Testing second-order perturbation theory for a sextic potential in three dimensions

(a) A particle in three dimensions has H = −∇² + V with V = r⁶/40 − r⁴/3 + r² (ħ²/2m = 1). E₀ is its lowest energy. Let C be the energy through second order in P = r⁶/40 − r⁴/3. First order is too high and the second-order term is negative, which suggests E₀ ≥ C. Prove or refute this.
(b) E₀ is its lowest energy with angular momentum ℓ = 1. The rest is as in (a).

Bounds are rounded outwards (lower ones down, upper ones up), and in the proof C is rounded towards E₀. Gaps and percentages come from the rounded numbers as printed.

(a) The ground state has no node, so work among radial states. Here ∇²ψ = ψ″ + 2ψ′/r, with weight r².

Without P the state is φ = e^(−r²/2), at energy 3. Averaging over the normalized φ², ⟨rⁿ⁺²⟩/⟨rⁿ⟩ = (n + 3)/2, so ⟨r²⟩ = 3/2, ⟨r⁴⟩ = 15/4, ⟨r⁶⟩ = 105/8, ⟨r⁸⟩ = 945/16, ⟨r¹⁰⟩ = 10395/32 and ⟨r¹²⟩ = 135135/64. Then the first order is ⟨r⁶/40 − r⁴/3⟩ = 21/64 − 5/4 = −59/64. The correction gφ solves −∇²g + 2rg′ = −r⁶/40 + r⁴/3 − 59/64, and matching powers gives g = −r⁶/480 + 59r⁴/1920 + 59r²/384. The second order is
  ⟨g(P + 59/64)⟩ = ⟨−r¹²/19200 + 337r¹⁰/230400 − 59r⁸/9216 − 4897r⁶/92160 + 3481r⁴/122880 + 3481r²/24576⟩ = −9009/81920 + 77847/163840 − 6195/16384 − 34279/49152 + 3481/32768 + 3481/16384 = −48127/122880
so C = 3 − 59/64 − 48127/122880 > 1.68.

The state ψ = e^(−ar²/2) has ⟨rⁿ⁺²⟩/⟨rⁿ⟩ = (n + 3)/(2a), and kinetic energy 3a/2. So ⟨H⟩ = 3a/2 + 21/(64a³) − 5/(4a²) + 3/(2a), which has a minimum near a = 0.509, and a = 1/2 gives E₀ ≤ 3/4 + 21/8 − 5 + 3 = 11/8 < 1.38. That is less than C, so the claim is false.

A valid lower bound. For real W(r), integrating ‖ψ′ + Wψ‖² by parts gives H = A†A + U, with A = d/dr + W and U = V + div W − W², where div W = W′ + 2W/r (it is enough to treat ψ that vanish near r = 0). As A†A ≥ 0, E₀ ≥ inf U, and a number lies under U if the difference can be written with no negative term. With W = kr³ + br + a, U = (1/40 − k²)r⁶ − (2bk + 1/3)r⁴ − 2akr³ + (−b² + 5k + 1)r² − 2abr + 3b − a² + 2a/r, and inf U is largest near a = 1.45, b = −1.11 and k = 0.133. For W = r³/8 − r + 5/4,
  div W = 5r²/8 − 3 + 5/(2r) and W² = r⁶/64 − r⁴/4 + 5r³/16 + r² − 5r/2 + 25/16
  U = 3r⁶/320 − r⁴/12 − 5r³/16 + 5r²/8 + 5r/2 − 73/16 + 5/(2r)
  r(U − 5/8) = 3r⁷/320 − r⁵/12 − 5r⁴/16 + 5r³/8 + 5r²/2 − 83r/16 + 5/2 = (r − 8/3)²[(r − 1)²(3r³/320 + 11r²/160 + 243r/1024 + 45/128) + 23r³/3072 + 289r²/40960] + 173r⁴/122880 + 1277r³/138240 ≥ 0
so E₀ ≥ 5/8 > 0.62.

So 0.62 ≤ E₀ ≤ 1.38, a gap of 44% of the zero-point energy (1.72). Numerically (uncertified) E₀ ≈ 0.962. On the same scale the lower bound misses it by 20%, and the upper by 24%. C ≈ 1.686 lies above the numerical E₀ by 42% of that scale.

(b) Writing ψ = rYf(r), with Y a spherical harmonic, makes f a radial function in 5 dimensions, with ∇²f = f″ + 4f′/r and weight r⁴.

Without P the state is φ = e^(−r²/2), at energy 5. Averaging over the normalized φ², ⟨rⁿ⁺²⟩/⟨rⁿ⟩ = (n + 5)/2, so ⟨r²⟩ = 5/2, ⟨r⁴⟩ = 35/4, ⟨r⁶⟩ = 315/8, ⟨r⁸⟩ = 3465/16, ⟨r¹⁰⟩ = 45045/32 and ⟨r¹²⟩ = 675675/64. Then the first order is ⟨r⁶/40 − r⁴/3⟩ = 63/64 − 35/12 = −371/192. The correction gφ solves −∇²g + 2rg′ = −r⁶/40 + r⁴/3 − 371/192, and matching powers gives g = −r⁶/480 + 53r⁴/1920 + 371r²/1920. The second order is
  ⟨g(P + 371/192)⟩ = ⟨−r¹²/19200 + 319r¹⁰/230400 − 1007r⁸/230400 − 6307r⁶/92160 + 19663r⁴/368640 + 137641r²/368640⟩ = −9009/16384 + 319319/163840 − 77539/81920 − 44149/16384 + 137641/294912 + 137641/147456 = −103453/122880
so C = 5 − 371/192 − 103453/122880 = 91169/40960 > 2.22.

The state f = e^(−ar²/2) has ⟨rⁿ⁺²⟩/⟨rⁿ⟩ = (n + 5)/(2a), and kinetic energy 5a/2. So ⟨H⟩ = 5a/2 + 63/(64a³) − 35/(12a²) + 5/(2a), which has a minimum near a = 0.606, and a = 3/5 gives E₀ ≤ 3/2 + 875/192 − 875/108 + 25/6 = 3667/1728 < 2.13. That is less than C, so the claim is false.

A valid lower bound. For real W(r), integrating ‖f′ + Wf‖² by parts gives H = A†A + U, with A = d/dr + W and U = V + div W − W², where div W = W′ + 4W/r (it is enough to treat f that vanish near r = 0). With W = kr³ + br + a/r, U = (1/40 − k²)r⁶ − (2bk + 1/3)r⁴ + (−2ak − b² + 7k + 1)r² + 5b − 2ab + (3a − a²)/r², and inf U is largest near a = 1.57, b = −0.672 and k = 0.131. For W = r³/8 − 13r/20 + 31/(20r),
  div W = 7r²/8 − 13/4 + 93/(20r²) and W² = r⁶/64 − 13r⁴/80 + 81r²/100 − 403/200 + 961/(400r²)
  U = 3r⁶/320 − 41r⁴/240 + 213r²/200 − 247/200 + 899/(400r²)
  r²(U − 69/50) = 3r⁸/320 − 41r⁶/240 + 213r⁴/200 − 523r²/200 + 899/400 = (3/320)(r⁴ − 82r²/9 + 15)² + (119/21600)(r² − 81/17)² + 71/5440 ≥ 0
so E₀ ≥ 69/50 = 1.38.

So 1.38 ≤ E₀ ≤ 2.13, a gap of 32% of the height above the bottom of the well (2.33). Numerically (uncertified) E₀ ≈ 1.569. On the same scale the lower bound misses it by 8.1%, and the upper by 24%. C ≈ 2.226 lies above the numerical E₀ by 28% of that scale.